Temple's bound for an excited level of H₉⁸⁺ as a piece of the square lattice

Nuclei 1–9, each of charge 1, are fixed in the xy plane at (0,0), (0,1), (1,1), (2,0), (2,1), (2,2), (2,3), (3,1) and (3,3), in units of 1.5. An electron in ℝ³, at distances r₁, …, r₉ from them, has H = −½Δ − 1/r₁ − … − 1/r₉ in atomic units. We enclose the lowest level E that transforms like x+y under C₂v, about the centroid, from a trial function's mean ⟨H⟩ and variance σ².

Bounds are rounded outwards (lower ones down, upper ones up), and gaps come from the printed numbers. Each basis's ⟨H⟩ and Eckart's numerator are rounded up, and ρ and Eckart's denominator down.

The point group C₂v makes the sites within {1,9}, {2,7}, {3,6} and {4,8} equivalent. The distances, which the sums use unrounded, are
site | to 1,9 | to 2,7 | to 3,6 | to 4,8 | to 5 | others' charge/distance, summed
1 | 6.36 | 1.5, 5.41 | 2.12, 4.24 | 3, 4.74 | 3.35 | 2.56
2 | 1.5, 5.41 | 4.24 | 1.5, 3.35 | 3.35, 4.5 | 3 | 2.91
3 | 2.12, 4.24 | 1.5, 3.35 | 2.12 | 2.12, 3 | 1.5 | 3.61
4 | 3, 4.74 | 3.35, 4.5 | 2.12, 3 | 2.12 | 1.5 | 3.01
5 | 3.35 (×2) | 3 (×2) | 1.5 (×2) | 1.5 (×2) | – | 3.93

All trial functions below have E's symmetry. If ρ is at most the next level of that symmetry, then ⟨(H−E)(H−ρ)⟩ ≥ 0, so E ≥ ⟨H⟩ − σ²/(ρ − ⟨H⟩) once ⟨H⟩ < ρ. Birman–Schwinger with N Sturmian shells on each of the 9 sites and a bounded tail certifies these floors under the first three such levels:
N | lowest | second | third | time
2 | −6.85 | −6.74 | −6.72 | 30 ms
4 | −4.28 | −3.85 | −3.66 | 50 ms
6 | −3.89 | −3.31 | −3.04 | 0.1 s
8 | −3.83 | −3.19 | −2.88 | 0.5 s
11 | −3.806 | −3.156 | −2.832 | 5.1 s
So take ρ = −3.16.

As a first trial function u, add up
2e^(−2rᵢ²) for i = 1, and its negative for i = 9;
−e^(−0.25rᵢ²) + 5e^(−2rᵢ²) for i = 2, and its negative for i = 7;
9e^(−0.25rᵢ²) + 10e^(−2rᵢ²) for i = 3, and its negative for i = 6;
2e^(−2rᵢ²) for i = 4, and its negative for i = 8.
With T = −½Δ and V = T − H, normalized u has ⟨T⟩ = 0.928, ⟨V⟩ = 4.624, ‖Tu‖² = 2.236, 2⟨Tu,Vu⟩ = 11.094 and ⟨V²⟩ = 23.340. So ⟨H⟩ is in [−3.697, −3.696] and σ² = ‖Hu‖² − ⟨H⟩² ≈ 2.236 − 11.094 + 23.340 − 13.667, from unrounded integrals, is at most 0.815, which gives E ≥ −3.697 − 0.815/0.536 ≥ −5.22.

Now give each site Gaussians with exponents 0.02×2.5ʲ, j = 0–32 for s, 0–16 for p, 0–7 for d and 2–5 for f, and keep their combinations of that symmetry; the interval integrals take 95 s. Temple uses the Ritz vector, and Lehmann's bound is Temple's maximized over the basis, which grows in j or in angular momentum, whichever gives the smaller σ². The split is the percentage of σ² within 0.08 of a site, from 0.08 to 0.8, and beyond 0.8 (uncertified).
basis | size | ⟨H⟩ | σ² ≤ | split | Temple | Lehmann | its gap/(−E)
s, j≤4 | 20 | −3.733 | 0.730 | 36/52/12 | −5.01 | −4.89 | 30%
s, j≤7 | 32 | −3.773 | 0.386 | 70/20/10 | −4.41 | −4.34 | 15%
s, j≤11 | 48 | −3.774 | 0.133 | 44/29/27 | −4.00 | −3.98 | 5.4%
sp, j≤11 | 156 | −3.7976 | 0.0612 | 90/5/5 | −3.894 | −3.888 | 2.4%
sp, j≤16 | 221 | −3.7976 | 0.0118 | 51/25/24 | −3.817 | −3.814 | 0.43%
spd, j≤16 | 325 | −3.79828 | 0.00606 | 95/2/3 | −3.8078 | −3.8076 | 0.25%
spd, j≤21 | 345 | −3.79828 | 0.000901 | 66/14/20 | −3.7997 | −3.7996 | 0.035%
spd, j≤26 | 365 | −3.798283 | 0.000380 | 18/33/49 | −3.79888 | −3.79879 | 0.013%
spdf, j≤26 | 437 | −3.798305 | 9.35×10⁻⁵ | 68/15/17 | −3.79846 | −3.79844 | 0.0036%
spdf, j≤32 | 461 | −3.7983051 | 3.80×10⁻⁵ | 20/37/43 | −3.798365 | −3.798349 | 0.0012%
In the last row Temple's bound is 3.80×10⁻⁵/0.638 ≈ 6.0×10⁻⁵ under ⟨H⟩, and beats the Sturmian floor −3.806.

Raising the top exponent from 46566 to 4.5×10⁶ divides σ² by 6.7 and lifts Temple's bound by 0.0081, while the unrounded ⟨H⟩ moves by 5×10⁻⁹. A missing cusp costs variance in proportion to (charge × ψ)² at the site. The best ψ has |ψ| = 0.14 at {1,9}, |ψ| = 0.26 at {2,7}, |ψ| = 0.49 at {3,6}, |ψ| = 0.14 at {4,8} and |ψ| < 0.0001 at {5}, which, counting every site, predicts shares of 6%, 19%, 69%, 6% and <1%; within 0.08 of the sites, the row spd, j≤16 has 6%, 19%, 70%, 5% and <1%.

Leaving out some of the 461 functions moves the two unrounded bounds as follows:
left out | ⟨H⟩ rises by | Lehmann falls by
j>11 | 4.3×10⁻⁶ | 0.082
exponents up to 0.05 | 4.5×10⁻⁸ | 1.3×10⁻⁷
p | 0.00057 | 0.012
d | 0.00017 | 0.0024
f | 2.1×10⁻⁵ | 0.00035
those on {1,9} | 0.0025 | 0.0083
those on {2,7} | 0.0062 | 0.011
those on {3,6} | 0.026 | 0.34
those on {4,8} | 0.0019 | 0.0020
those on {5} | 0.00018 | 0.0031

The second level's floor from N = 4, −3.85, is under E itself and can't serve as ρ. With ρ = −3.31 from N = 6, Temple's last gap would be 7.8×10⁻⁵ in place of 6.0×10⁻⁵. Lehmann's method with two levels under ρ = −2.84 gives E ≥ −3.798335. Its floor for the second level of this symmetry, with the second Ritz value, puts that level in [−3.143329, −3.143256], which is [0.65497, 0.65508] above E. By Eckart's inequality, at most (⟨H⟩ − E)/(ρ − E) ≤ 3.0×10⁻⁵/0.638 ≤ 4.8×10⁻⁵ of the last Ritz vector's squared norm lies outside the true state. Altogether −3.798335 ≤ E ≤ −3.7983051.